One- and two-photon Jaynes–Cummings model with a Stark term: lowest level of a sector

A doublet (σz = ±1, σ₊ = σ₋† = |↑⟩⟨↓|) couples to an untruncated oscillator a. In units of a's quantum,
H = a†a + 1.5σz + 0.25σz a†a + 0.25(a²σ₊ + a†²σ₋) + 0.8(aσ₊ + a†σ₋).
Enclose the lowest energy E among the states that H connects to |1,↓⟩ (one quantum).

Bounds are rounded outwards (lower ones down, upper ones up). Gaps, misses and percentage errors come from the printed numbers.

a²σ₊ annihilates |1,↓⟩, and aσ₊ and a†²σ₋ alternately generate |1,↓⟩, |0,↑⟩, |2,↓⟩, |1,↑⟩, |3,↓⟩, …. In this chain d(n) = ⟨n|H|n⟩ and β(n) = ⟨n−1|H|n⟩², counting sites from 0.
|j+1,↓⟩: d(2j) = (j+1) − 1.5 − 0.25(j+1) = 0.75j − 0.75, β(2j) = 0.0625j(j+1).
|j,↑⟩: d(2j+1) = j + 1.5 + 0.25j = 1.25j + 1.5, β(2j+1) = 0.64(j+1).
Thus d = −0.75, 1.5, 0, 2.75, 0.75, 4, 1.5, 5.25, … and β = 0, 0.64, 0.125, 1.28, 0.375, 1.92, 0.75, 2.56, ….

For any weight q > 0, a link can lower the energy by at most qψ(n)² + (β/q)ψ(n−1)², by a completed square. So H ≥ diag R, with R(n) = d(n) − q(n) − β(n+1)/q(n+1) and q(0) = 0. The weights q(2j) = 0.25(j+1) and q(2j+1) = j+1 give, for n ≥ 1,
R(2j) = 0.75j − 0.75 − 0.25(j+1) − 0.64 = 0.5j − 1.64,
R(2j+1) = 1.25j + 1.5 − (j+1) − 0.25(j+1) = 0.25.
So R = −1.39, 0.25, −1.14, 0.25, −0.64, … and E ≥ R(0) = −1.39.

Now keep sites 0 to 5 exact. For the tail, q(2j) = 0.25(j+1) and q(2j+1) = 0.8(j+1) give, for n ≥ 1,
R(2j) = 0.75j − 0.75 − 0.25(j+1) − 0.8 = 0.5j − 1.8,
R(2j+1) = 1.25j + 1.5 − 0.8(j+1) − 0.25(j+1) = 0.2j + 0.45.
Beyond site 5, R(n) ≥ R(6) = −0.3 ≥ x = −1.0243, so there the pivots of H − x, eliminated inwards by p(n) = d(n) − x − β(n+1)/p(n+1), are at least q(n). From q(6) = 1, rounding down:
p(5): 5.0243 − 0.75/1 → 4.2743
p(4): 1.7743 − 1.92/4.2743 → 1.3251
p(3): 3.7743 − 0.375/1.3251 → 3.4913
p(2): 1.0243 − 1.28/3.4913 → 0.6576
p(1): 2.5243 − 0.125/0.6576 → 2.3342
p(0): 0.2743 − 0.64/2.3342 → 0.0001
All are positive, so E ≥ −1.0243. The state ψ = (100, −34, 18, −6, 3, −1) has Σψ² = 11526 and Σdψ² = −7500 + 1734 + 99 + 6.75 + 4 = −5656.25, and the links subtract 2(3400√0.64 + 612√0.125 + 108√1.28 + 18√0.375 + 3√1.92) ≥ 6147.4, so ⟨H⟩ ≤ (−5656.25 − 6147.4)/11526 ≤ −1.024.

The coupling lowers the level by S = d(0) − E ≈ 0.274. Each row is a separate certificate, whose pivots keep more digits than the worked ones.
last site kept | lower (pivots) | upper (chain cut there) | gap/S | time
1 | −1.30 (tail) | −1.00 | 1.1 | 3 ms
2 | −1.059 | −1.017 | 0.15 | 3 ms
3 | −1.0250 | −1.0234 | 0.0058 | 3 ms
5 | −1.024196 | −1.024154 | 1.5e-4 | 3 ms
6 | −1.0241761 | −1.0241684 | 2.8e-5 | 5 ms
8 | −1.024171863 | −1.024171774 | 3.2e-7 | 4 ms
(tail): set by the least R further out.

The bound −1.39 misses by 134% of S, of which 49% is ⟨R⟩ − R(0) and 51% the dropped squares. Uncertified, ⟨a†a⟩ ≈ 0.929 and ⟨σz⟩ ≈ −0.790.

Second-order perturbation theory about site 0 gives −0.75 − 0.64/2.25 ≈ −1.0344, which is too low by 3.7% of S. Fourth order adds (0.64/2.25²)(0.64/2.25 − 0.125/0.75) ≈ 0.0149, and the sum, −1.0195, is too high by 1.7% of S.

With the couplings scaled by λ, new round weights, and the miss and S taken from each row's upper bound:
λ | bound from the least R | E | its miss/S
0.25 | −0.7900 | [−0.7678, −0.7677] | 126%
0.5 | −0.9100 | [−0.8203, −0.8202] | 128%
1.5 | −2.550 | [−1.370, −1.369] | 191%
2 | −4.45 | [−2.04, −2.03] | 189%